Binary alloy on the compressed body-centred tetragonal lattice, with V₁, V₂, V₃ and W

The infinite compressed body-centred tetragonal lattice consists of the integer points (x, y, z) with all three coordinates even or all odd, with metric R² = 2x² + 2y² + z². Each site has an occupation n = 0 or 1, and H = Σ V nᵢnⱼ + Σ W nᵢnⱼnₖ, counting each pair once, with couplings labelled by symmetry class. A solute atom has n = 1, and a host atom n = 0. W acts on every image of the triangle (0,0,0), (1,1,1), (0,0,2) (4 per site).

class | R² | example | pairs per site
1 | 4 | (0,0,0) to (0,0,2) | 1
2 | 5 | (0,0,0) to (1,1,1) | 4
3 | 8 | (0,0,0) to (2,0,0) | 2

Bound the least energy per site E₀ at each concentration θ from 0 to 1, for (V₁, V₂, V₃, W) = (5, 2, −5, 1), (12, 3, 4, 4), (10, 7, 1, 3), (8, 3, 5, −1) and (3, 2, 1, −1).

With spatial averages θ = ⟨n⟩, P = ⟨nᵢnⱼ⟩ and T = ⟨nᵢnⱼnₖ⟩, the energy per site is E = V₁P₁ + 4V₂P₂ + 2V₃P₃ + 4WT. An inequality that holds in every state of a small cluster can be averaged over all the cluster's symmetry images. That makes it a linear constraint on these moments in any configuration, periodic or not. Below, a, b, c, … are the values on a cluster's sites, in order, and brackets give the classes of their pairs. Coexisting domains of two structures attain the chord between their points (θ, E). Kanamori's method proves a chord to be E₀ by writing E minus the chord as a sum of nonnegative terms.

For (5, 2, −5, 1), E = 5P₁ + 8P₂ − 10P₃ + 4T. A search of periodic cells suggests these structures, with moments (θ, P₁, P₂, P₃, T):
I: the pure host; (0, 0, 0, 0, 0); E = 0
II: solute atoms only where z ≡ 0 mod 3 (3-site cell, space group I4/mmm); (1/3, 0, 0, 1/3, 0); E = −10/3
III: solute atoms only where z ≡ 0, 1 mod 4 (4-site cell, space group P4/nmm); (1/2, 0, 1/4, 1/2, 0); E = −3
IV: host atoms only where z ≡ 0 mod 3 (3-site cell, space group I4/mmm); (2/3, 1/3, 1/3, 2/3, 0); E = −7/3
V: the pure solute; (1, 1, 1, 1, 1); E = 7

On the pair a (0,0,0), b (2,0,0) [in class 3], L₁ = ⟨b(1−a)⟩ = θ − P₃ ≥ 0.
Chord I–II is exact, as E + 10θ = 10L₁ + 5P₁ + 8P₂ + 4T ≥ 0.
On the triangle a (0,0,0), b (1,1,1), c (0,0,2) [ac in class 1; ab, bc in 2], the integer N = a+b+c has ⟨N⟩ = 3θ and ⟨N²⟩ = 3θ + 2P₁ + 4P₂, so (N−1)(N−2) ≥ 0 gives L₂ = 1 − 3θ + P₁ + 2P₂ ≥ 0.
Chord II–III is exact, as E − (2θ − 4) = 10L₁ + 4L₂ + P₁ + 4T ≥ 0.
On (0,0,0), (0,0,2) [in class 1], L₃ = ⟨(1−a)(1−b)⟩ = 1 − 2θ + P₁ ≥ 0.
Chord III–IV is exact, as E − (4θ − 5) = 10L₁ + 4L₂ + L₃ + 4T ≥ 0.
On (0,0,0), (1,1,1) [in class 2], L₄ = ⟨(1−a)(1−b)⟩ = 1 − 2θ + P₂ ≥ 0.
On (0,0,0), (1,1,1), (0,0,2) [ac in 1; ab, bc in 2; abc in T], ⟨a(1−b)(1−c) + c(1−a)(1−b)⟩ = 2θ − 2P₁ − 2P₂ + 2T, so L₅ = θ − P₁ − P₂ + T ≥ 0.
Chord IV–V is exact, as E − (28θ − 21) = 10L₁ + 9L₃ + 12L₄ + 4L₅ ≥ 0.

The formation energies E − 7θ are −17/3 (II), −13/2 (III) and −7 (IV). A linear program at fixed θ also bounds E₀, starting from the range that the one-site moment leaves each term alone (Fréchet's inequalities). The table gives its bound at the θ of II, III and IV as larger clusters are admitted, and the worst gap there, relative to the 131/27 by which IV beats a random arrangement with the same θ, which has E = 68/27.

θ | 1/3 | 1/2 | 2/3 | gap
each term alone (Fréchet) | −10/3 | −5 | −7/3 | 41%
plus L on ≤ 3 sites | −10/3 | −3 | −7/3 | 0

For (12, 3, 4, 4), E = 12P₁ + 12P₂ + 8P₃ + 16T. The candidates are:
I: θ = 0, E = 0
VI: solute atoms only where x + y + z ≡ 0 mod 4 (4-site cell, space group I4/mmm); (1/4, 0, 0, 0, 0); E = 0
VII: solute atoms only where x + y + z ≡ 0, 1 mod 4 (4-site cell, space group I4₁/amd); (1/2, 0, 1/4, 0, 0); E = 3
IV: θ = 2/3, E = 40/3
VIII: host atoms only where x + y + z ≡ 0 mod 4 (4-site cell, space group I4/mmm); (3/4, 1/2, 1/2, 1/2, 1/4); E = 20
V: θ = 1, E = 48

Chord I–VI is exact, as E = 12P₁ + 12P₂ + 8P₃ + 16T ≥ 0.
On the tetrahedron a (1,1,−1), b (0,0,0), c (2,0,0), d (1,1,1) [ad in 1; ab, ac, bd, cd in 2; bc in 3], N = a+b+c+d has ⟨N⟩ = 4θ and ⟨N²⟩ = 4θ + 2P₁ + 8P₂ + 2P₃, so (N−1)(N−2) ≥ 0 gives L₆ = 1 − 4θ + P₁ + 4P₂ + P₃ ≥ 0.
Chord VI–VII is exact, as E − (12θ − 3) = 3L₆ + 9P₁ + 5P₃ + 16T ≥ 0.
On (0,0,0), (1,1,1), (0,0,2) [ab, bc in class 2; abc in T], L₇ = ⟨b(1−a)(1−c)⟩ = θ − 2P₂ + T ≥ 0.
On the sites of L₆, N = a+b+c+d has ⟨N⟩ = 4θ and ⟨N²⟩ = 4θ + 2P₁ + 8P₂ + 2P₃, so (N−2)(N−3) ≥ 0 gives L₈ = 3 − 8θ + P₁ + 4P₂ + P₃ ≥ 0.
Chord VII–IV is exact, as E − (62θ − 28) = 4L₃ + 10L₇ + 8L₈ + 6T ≥ 0.
Chord IV–VIII is exact, as E − (80θ − 40) = 4L₃ + 12L₄ + 16L₇ + 8L₈ ≥ 0.
On the sites of L₁, L₉ = ⟨(1−a)(1−b)⟩ = 1 − 2θ + P₃ ≥ 0.
Chord VIII–V is exact, as E − (112θ − 64) = 12L₃ + 44L₄ + 16L₇ + 8L₉ ≥ 0.
The formation energies E − 48θ are −12 (VI), −21 (VII), −56/3 (IV) and −16 (VIII).

For (10, 7, 1, 3), E = 10P₁ + 28P₂ + 2P₃ + 12T. The candidates are:
I: θ = 0, E = 0
VI: θ = 1/4, E = 0
II: θ = 1/3, E = 2/3
IX: solute atoms only where x ≡ 0 mod 2 (2-site cell, space group P4/mmm); (1/2, 1/2, 0, 1/2, 0); E = 6
IV: θ = 2/3, E = 14
VIII: θ = 3/4, E = 23
V: θ = 1, E = 52

Chord I–VI is exact, as E = 10P₁ + 28P₂ + 2P₃ + 12T ≥ 0.
Chord VI–II is exact, as E − (8θ − 2) = 2L₆ + 8P₁ + 20P₂ + 12T ≥ 0.
Chord II–IX is exact, as E − (32θ − 10) = 8L₂ + 2L₆ + 4P₂ + 12T ≥ 0.
Chord IX–IV is exact, as E − (48θ − 18) = 2L₁ + 6L₂ + 4L₈ + 12T ≥ 0.
Chord IV–VIII is exact, as E − (108θ − 58) = 20L₃ + 32L₄ + 12L₅ + 2L₈ ≥ 0.
Chord VIII–V is exact, as E − (116θ − 64) = 22L₃ + 40L₄ + 12L₅ + 2L₉ ≥ 0.
The formation energies E − 52θ are −13 (VI), −50/3 (II), −20 (IX), −62/3 (IV) and −16 (VIII). At θ = 2/3 the linear program's bound, with Fréchet's inequalities always kept, drops from 14 to 40/3 without L₈. No other single L matters there.

For (8, 3, 5, −1), E = 8P₁ + 12P₂ + 10P₃ − 4T. The candidates are:
I: θ = 0, E = 0
VI: θ = 1/4, E = 0
VII: θ = 1/2, E = 3
VIII: θ = 3/4, E = 14
V: θ = 1, E = 26

On (0,0,0), (1,1,1), (0,0,2) [ac in class 1; abc in T], L₁₀ = ⟨ac(1−b)⟩ = P₁ − T ≥ 0.
Chord I–VI is exact, as E = 4L₁₀ + 4P₁ + 12P₂ + 10P₃ ≥ 0.
Chord VI–VII is exact, as E − (12θ − 3) = 3L₆ + 4L₁₀ + P₁ + 7P₃ ≥ 0.
On the sites of L₅, L₁₁ = ⟨(1−a)(1−b)(1−c)⟩ = 1 − 3θ + P₁ + 2P₂ − T ≥ 0.
Chord VII–VIII is exact, as E − (44θ − 19) = 3L₃ + L₈ + 9L₉ + 4L₁₁ ≥ 0.
Chord VIII–V is exact, as E − (48θ − 22) = 4L₃ + 4L₄ + 10L₉ + 4L₁₁ ≥ 0.
The formation energies E − 26θ are −13/2 (VI), −10 (VII) and −11/2 (VIII).

For (3, 2, 1, −1), E = 3P₁ + 8P₂ + 2P₃ − 4T. The candidates are:
I: θ = 0, E = 0
VI: θ = 1/4, E = 0
VII: θ = 1/2, E = 2
X: host atoms only at (0,0,0), with periods (0,0,2), (2,2,0), (2,−2,0) (4-site cell, space group P4/mmm); (3/4, 3/4, 1/2, 1/2, 1/2); E = 21/4
V: θ = 1, E = 9

On the sites of L₇, ⟨ab(1−c) + bc(1−a)⟩ = 2P₂ − 2T, so L₁₂ = P₂ − T ≥ 0.
Chord I–VI is exact, as E = 3L₁₀ + L₁₂ + 7P₂ + 2P₃ ≥ 0.
On the tetrahedron a (1,1,−1), b (0,0,0), c (2,0,0), d (1,1,1) [ad in 1; ab, ac, bd, cd in 2; bc in 3; abd, acd in T], L₁₃ = ⟨abc(1−d) + ad(1−b)(1−c) + bcd(1−a) + (1−a)(1−b)(1−c)(1−d)⟩ = 1 − 4θ + 2P₁ + 4P₂ + P₃ − 4T ≥ 0.
Chord VI–VII is exact, as E − (8θ − 2) = L₆ + L₁₃ ≥ 0.
On the tetrahedron a (0,0,0), b (2,0,0), c (1,−1,1), d (1,1,1) [ac, ad, bc, bd in 2; ab, cd in 3], N = a+b+c+d has ⟨N⟩ = 4θ and ⟨N²⟩ = 4θ + 8P₂ + 4P₃, so (N−2)(N−3) ≥ 0 gives L₁₄ = 3 − 8θ + 4P₂ + 2P₃ ≥ 0.
Chord VII–X is exact, as E − (13θ − 9/2) = (1/2)L₉ + 2L₁₁ + (1/2)L₁₃ + (1/2)L₁₄ ≥ 0.
Chord X–V is exact, as E − (15θ − 6) = L₄ + 2L₉ + 3L₁₁ + L₁₂ ≥ 0.
The formation energies E − 9θ are −9/4 (VI), −5/2 (VII) and −3/2 (X).

The searches whose results were kept took 0.1 s, with candidate clusters and inequalities already listed.